Heat-bath dynamics of the Blume–Emery–Griffiths chain

Each site of an infinite chain has a spin +, 0 or −. A configuration's weight has a factor 4 for each bond ++ or −− and 2 for each spin 0. At rate 1 each site is redrawn given all the others. Bound the generator's gap Δ in equilibrium.

All bounds are rounded outwards (lower ones down, upper ones up). The percentage width comes from the printed bounds, as does the percentage after “at least”, which is rounded down.

Minus the generator is H = Σhᵢ, with projectors hᵢ = 1 − (conditional average over site i). In each context, with a dot for that site, the odds of +:0:− are
16:2:1 in +·+
4:2:1 in +·0 0·+
2:1:2 in +·− −·+
1:2:1 in 0·0
1:2:4 in 0·− −·0
1:2:16 in −·−

Path coupling gives Δ ≥ κ if a one-site difference between two copies always heals faster, by κ, than it spreads. The difference heals at rate 1, and spreads at the total variation by which it shifts a neighbour's law. When the site beyond is +, 0, −, that is:
difference | either side | worst total
+/0 | 36/133, 9/28, 9/35 | 9/14
+/− | 42/95, 3/7, 42/95 | 84/95
0/− | 9/35, 9/28, 36/133 | 9/14
So κ = 1 − 84/95 = 11/95.

On 2 free sites (in parentheses) between fixed ones, the slowest blocks of H are
+(++,+0,+−,0+,00,0−,−+,−0,−−)0 (and 3 more with this spectrum): eigenvalues 0, 0.590, 0.828, 1.17, 1.41, …
0(++,+0,+−,0+,00,0−,−+,−0,−−)0: [[24,−8,−4,−8,0,0,−4,0,0], [−16,41,−4,0,−14,0,0,−7,0], [−16,−8,48,0,0,−8,0,0,−16], [−16,0,0,41,−14,−7,−4,0,0], [0,−7,0,−7,28,−7,0,−7,0], [0,0,−4,−7,−14,41,0,0,−16], [−16,0,0,−8,0,0,48,−8,−16], [0,−7,0,0,−14,0,−4,41,−16], [0,0,−4,0,0,−8,−4,−8,24]]/28, eigenvalues 0, 4/7, 11/14, 17/14, 10/7, …

A short certificate, checked exactly, is M = {h₁,h₂} + ΣᵢΣ_P aᵢ(P) Pᵢ ≥ 0, where h = ΣP, with one projector P for each context:
context | a₁, a₂ | 1 − Σa
+·+, +·0, +·−, 0·0, −·+, −·− | 0.4, 0.42 | 0.18
0·+, 0·− | 0.45, 0.37 | 0.18
−·0 | 0.35, 0.47 | 0.18
The anticommutators have total weight 1 at distance 1, as in H², and farther terms commute and have products ≥ 0. So the translates of M add up to at most H² − 0.18H, and Δ ≥ 0.18.

The transfer matrix on +, 0, − is [[4,2,1], [1,2,1], [1,2,4]]. From (x − 1)(x − 3)(x − 6) = 0 its top eigenvalue is 6, with left vector (1, 1, 1) and right (2, 1, 2). So P(++) = 4/15, P(+0) = 1/15, P(+−) = 1/15, P(0+) = 1/15, P(00) = 1/15, P(0−) = 1/15, P(−+) = 1/15, P(−0) = 1/15, P(−−) = 4/15.

Upper bounds. A test function Σₓe^(ikx)uₓ gives Δ ≤ f/S, its Dirichlet form over its variance, per site. Below, [w] is 1 where the string w occurs and 0 elsewhere. For u = spin at k = 0, f sums probability × rate × |change|² over one direction of each move that contributes: +(0→+)+ 1/45 × 16/19 × 1; +(0→+)0 1/45 × 4/7 × 1; +(0→+)− 1/45 × 2/5 × 1; +(−→+)+ 1/90 × 16/19 × 4; +(−→+)0 1/90 × 4/7 × 4; +(−→+)− 2/45 × 2/5 × 4; +(−→0)+ 1/90 × 2/19 × 1; +(−→0)0 1/90 × 2/7 × 1; +(−→0)− 2/45 × 1/5 × 1; 0(0→+)+ 1/45 × 4/7 × 1; 0(0→+)0 1/45 × 1/4 × 1; 0(0→+)− 1/45 × 1/7 × 1; 0(−→+)+ 1/90 × 4/7 × 4; 0(−→+)0 1/90 × 1/4 × 4; 0(−→+)− 2/45 × 1/7 × 4; 0(−→0)+ 1/90 × 2/7 × 1; 0(−→0)0 1/90 × 1/2 × 1; 0(−→0)− 2/45 × 2/7 × 1; −(0→+)+ 1/45 × 2/5 × 1; −(0→+)0 1/45 × 1/7 × 1; −(0→+)− 1/45 × 1/19 × 1; −(−→+)+ 2/45 × 2/5 × 4; −(−→+)0 2/45 × 1/7 × 4; −(−→+)− 8/45 × 1/19 × 4; −(−→0)+ 2/45 × 1/5 × 1; −(−→0)0 2/45 × 2/7 × 1; −(−→0)− 8/45 × 2/19 × 1. S is the Fourier sum of the covariances at all distances. The best few distinct bounds from each length of string, with k the best multiple of π/2 or π/3 for each u:
u | mean | covariance at distance 0, 1, … | k | S | f | Δ ≤
spin | 0 | 4/5, 2/5, 1/5 | 0 | 12/5 | 319/665 | 0.200
[+] | 2/5 | 6/25, 8/75, 23/450 | 0 | 82/125 | 0.157 | 0.240
[0] | 1/5 | 4/25, 2/75, 1/225 | 0 | 28/125 | 997/6650 | 0.670
[+] − [0] | 1/5 | 14/25, 4/25, 3/50 | 0 | 138/125 | 0.4573 | 0.415
[++] | 4/15 | 44/225, 8/75, 32/675 | 0 | 668/1125 | 2032/9975 | 0.344
[00] | 1/15 | 14/225, 4/225, 2/675 | 0 | 118/1125 | 34/315 | 425/413
[+++] | 8/45 | 296/2025, 176/2025, 32/675 | 0 | 0.4970 | 0.2263 | 0.456
[++−] | 2/45 | 86/2025, −4/2025, −4/2025 | π/3 | 562/12555 | 0.0593 | 1.33
Optimizing u on 2, 3, 4, 5 sites (6, 18, 54, 162 parameters, 0.1 s) gives Δ ≤ 0.1999, 0.19974, 0.19973, 0.19973 at k = 0.

Lower bounds. Let εₘ be the least nonzero level of m consecutive terms with the worst fixed boundary. Terms more than 1 apart commute, so their products are ≥ 0, and ‖h‖ ≤ 1. Squaring the block and adding its translates, as Knabe did, then gives Δ ≥ (mεₘ − 1)/(m − 1). Gosset and Mozgunov's weights j(m + 1 − j) on the terms give (35/32)(ε₅ − 1/7) at m = 5. More flexibly, a semidefinite program makes Σᵢⱼhᵢhⱼ/(m − |i − j|) − γΣhᵢ/m + Y⊗1 − 1⊗Y ≥ 0 on the block, where Y acts on the excited states of m − 1 terms, within each class of strings that they connect. Over all translates Y cancels and only distant products are missing, so H² ≥ γH and Δ ≥ γ.
m | largest matrix | εₘ ≥ | that boundary | Knabe | Gosset–Mozgunov | unknowns in Y | γ | seconds
2 | 9 | 4/7 | 0…0 | 1/7 | 1/7 | 27 | 0.1927 | 0.04
3 | 27 | 0.4113 | 0…0 | 0.116 | 0.154 | 324 | 0.1971 | 0.1
4 | 81 | 0.3366 | 0…0 | 0.115 | 0.162 | 3159 | 0.19880 | 6
5 | 243 | 0.2958 | 0…0 | 0.119 | 0.167 | – | not run | 0.2

What mattered at m = 3. Each version of that inequality is limited by a worst block state (uncertified), whose products at distance 0, 1, … add up to about the best γ, in units of its energy. With Y = 0 it has 25, 50, 25% of its energy on successive terms, whereas Y forces equal shares.
version | % of its energy in the leading contexts | products by distance | γ
Y = 0 | 0·0: 19, +·0: 15, 0·+: 15, 0·−: 15, the rest: 36 | 1.000, −0.883, 0.0003 | 0.117
no products beyond distance 1 | +·−: 23, −·+: 23, +·+: 8, −·−: 8, the rest: 38 | 1.000, −0.803 | 0.1970
full | +·−: 23.4, −·+: 23.4, +·0: 8.1, 0·+: 8.1, the rest: 37.0 | 1.000, −0.803, ≈0 | 0.1971

So 0.19880 ≤ Δ ≤ 0.19973, a width of 0.47% of the upper bound. The level ε₅ exceeds Δ by at least 48%.